Eight spin-polarized fermions on Haldane's sphere at 2l = 11 with Gaussian repulsion in the n = 1 level

N = 8 spin-polarized fermions share the 12 orbitals of one Landau level on a sphere, a finite shell with l = 11/2. That is one flux quantum below the value 2l = (3/2) N of the conjugate Laughlin ν = 2/3 state. With n_m the number of pairs of angular momentum 2l − m (m odd), and Haldane's pseudopotentials V_m as coefficients,
H = 0.522 n₁ + 0.39 n₃ + 0.296 n₅ + 0.234 n₇ + 0.197 n₉ + 0.182 n₁₁.
These are the rounded values for exp(−r²/8) in the n = 1 Landau level, with r the chord in magnetic lengths ℓ and radius √(9/2). There is no neutralizing background. Bound the ground-state energy E.

After allowing for any numerical error, bounds are rounded outwards (lower ones down, upper ones up), and the certificate's constant down. Gaps come from the printed numbers.

The 6 numbers n_m ≥ 0 sum to 28. Spread evenly over the pair states they give 10.484, the mean energy of all 495 states. The occupations 001111111100 of the L_z orbitals give E ≤ 10.241. An unrestricted determinant (60 ms) gives E ≤ 10.205. The best vector in 33 occupation states (10 ms) gives E ≤ 10.145. Gaps to the best upper bound are given as shares of the 0.339 gained below that mean.

Minimizing ⟨H⟩ over mean n_m, under conditions that every state obeys, bounds E from below. The rank-k density multipole has the square G_k = 8 + 2 Σ R_k(m) n_m ≥ 0, where the 6j symbol in R_k(m) = 12(−1)^m{11/2 11/2 11−m; 11/2 11/2 k} makes it a polynomial in x = (11 − m)(12 − m)/71.5 − 1: R₁ = x, R₂ = (429 x² + 6 x − 143)/280. The four holes form h_m = n_m − (1/3) w_m ≥ 0 pairs in a channel of w_m states, so n₁ ≥ 7, n₃ ≥ 17/3, n₅ ≥ 13/3 and so on.
With G₁ alone, the minimum 9.980 has n₃ = 18 and n₅ = 10, where R₁ ≈ 0.007, −0.413 and G₁ = 0. Dually, with rounded multipliers, every V_m ≥ 0.3884 + 0.2240 R₁, and Σ R_k n_m ≥ −4, so E ≥ 28·0.3884 − 4·0.2240 ≥ 9.979.
With G₁ and G₂ alone, the minimum 10.112 has n₁ ≈ 8.71, n₅ ≈ 17.84 and n₉ ≈ 1.45, where R₂ ≈ −0.055, −0.259, 0.755 and G₁ = G₂ = 0. Dually, again with rounded multipliers, every V_m ≥ 0.3971 + 0.2337 R₁ + 0.0184 R₂, so E ≥ 28·0.3971 − 4·0.2521 ≥ 10.110.
With G₁, …, G₄ alone, the minimum 10.113 has n₁ ≈ 8.48, n₃ ≈ 0.643, n₅ ≈ 17.54 and n₁₁ = 4/3, where R₄ ≈ −0.478, 0.395, −0.087, 1.000 and G₁ = G₂ = G₄ = 0.
With G₁, …, G₅ alone, the minimum 10.116 has n₁ ≈ 7.53, n₃ ≈ 4.80, n₅ ≈ 11.03, n₇ ≈ 3.68 and n₉ ≈ 0.961, where R₅ ≈ −0.333, 0.168, −0.340, 0.390, 0.007 and G₁ = G₂ = G₄ = G₅ = 0.
Each row gives the bound, and the multipole that its minimum violates most, both from unrounded n_m.
conditions | E ≥ | gap | worst multipole | time
G_k, k ≤ 1 | 9.980 | 49% | G₂ = −16 | <1 ms
G_k, k ≤ 2 | 10.112 | 9.7% | G₅ = −9.9 | <1 ms
G_k, k ≤ 3 | 10.112 | 9.7% | G₅ = −9.9 | <1 ms
G_k, k ≤ 4 | 10.113 | 9.4% | G₅ = −12 | <1 ms
G_k, k ≤ 5 | 10.116 | 8.6% | G₉ = −1.0 | <1 ms
G_k, k ≤ 6 | 10.116 | 8.6% | G₉ = −1.0 | <1 ms
G_k, k ≤ 8 | 10.116 | 8.6% | G₉ = −1.0 | <1 ms
G_k, k ≤ 10 | 10.116 | 8.6% | all ≥ 0 | <1 ms
all G_k, holes | 10.120 | 7.4% | all ≥ 0 | 1 ms
Onsager's choice, subtracting the potential's own multipole expansion, gives 10.105 (gap 12%).

A rounded certificate for the full linear program subtracts
0.112 G₁ + 0.0129 h₁ + 0.0069 h₇ + 0.0138 h₉ + 0.0176 h₁₁
from H, leaving the constant −0.75614 and pair energies ≥ 0.38840. So E ≥ 28·0.38840 − 0.75614 ≥ 10.119. The best trial state's excess of 0.026 over that sits, by unrounded values, in h₉ (37%), h₇ (35%) and h₁₁ (22%), with the other 6% in smaller terms. The unrounded certificate, which isn't printed, proves the stronger 10.120.

For cubic O, O†O + OO† has no three-body part, so it constrains the n_m too. Its positivity for O = a†a†a† (T1: 12 blocks up to 2×2, 20 ms) leaves the bound as it is. Adding O = a†a†a (T2: 16 blocks up to 6×6, 50 ms) gives 10.127 (gap 5.3%). In all, 10.127 ≤ E ≤ 10.145, with the lower bound from the run with T2, whose own certificate isn't printed.

The mean n_m at each optimum, and the structure factor from all the unrounded n_m (uncertified):
m | x | spread evenly | linear program | + T1, T2 | best trial
1 | 0.54 | 8.91 | 7.00 | 7.00 | 7.03
3 | 0.01 | 7.21 | 6.80 | 7.52 | 8.95
5 | −0.41 | 5.52 | 9.20 | 7.52 | 4.73
7 | −0.72 | 3.82 | 3.00 | 3.94 | 4.28
9 | −0.92 | 2.12 | 1.67 | 1.69 | 2.35
11 | −1.00 | 0.42 | 0.33 | 0.33 | 0.66
G_k/8 for k = 1, …, 11, linear program: 0, 0.04, 1.04, 0.51, 0.13, 0.72, 0.69, 0.10, 0.005, 0.29, 0.47.
+ T1, T2: 0.00, 0.13, 0.88, 0.51, 0.40, 0.55, 0.45, 0.26, 0.14, 0.25, 0.43.
Best trial: 0.00, 0.35, 0.39, 0.80, 0.65, 0.31, 0.11, 0.39, 0.36, 0.39, 0.25.

Adding ⟨H⟩ ≤ 10.145 and extremizing each quantity proves that every ground state has 7.00 ≤ ⟨n₁⟩ ≤ 7.99, 5.72 ≤ ⟨n₃⟩ ≤ 9.15, 1.69 ≤ ⟨G₄⟩ ≤ 8.50 and G₁ ≤ 0.158. As L(L + 1) = 35.75 G₁ and no level has L = 1, its angular momentum is L = 0, out of a possible 16.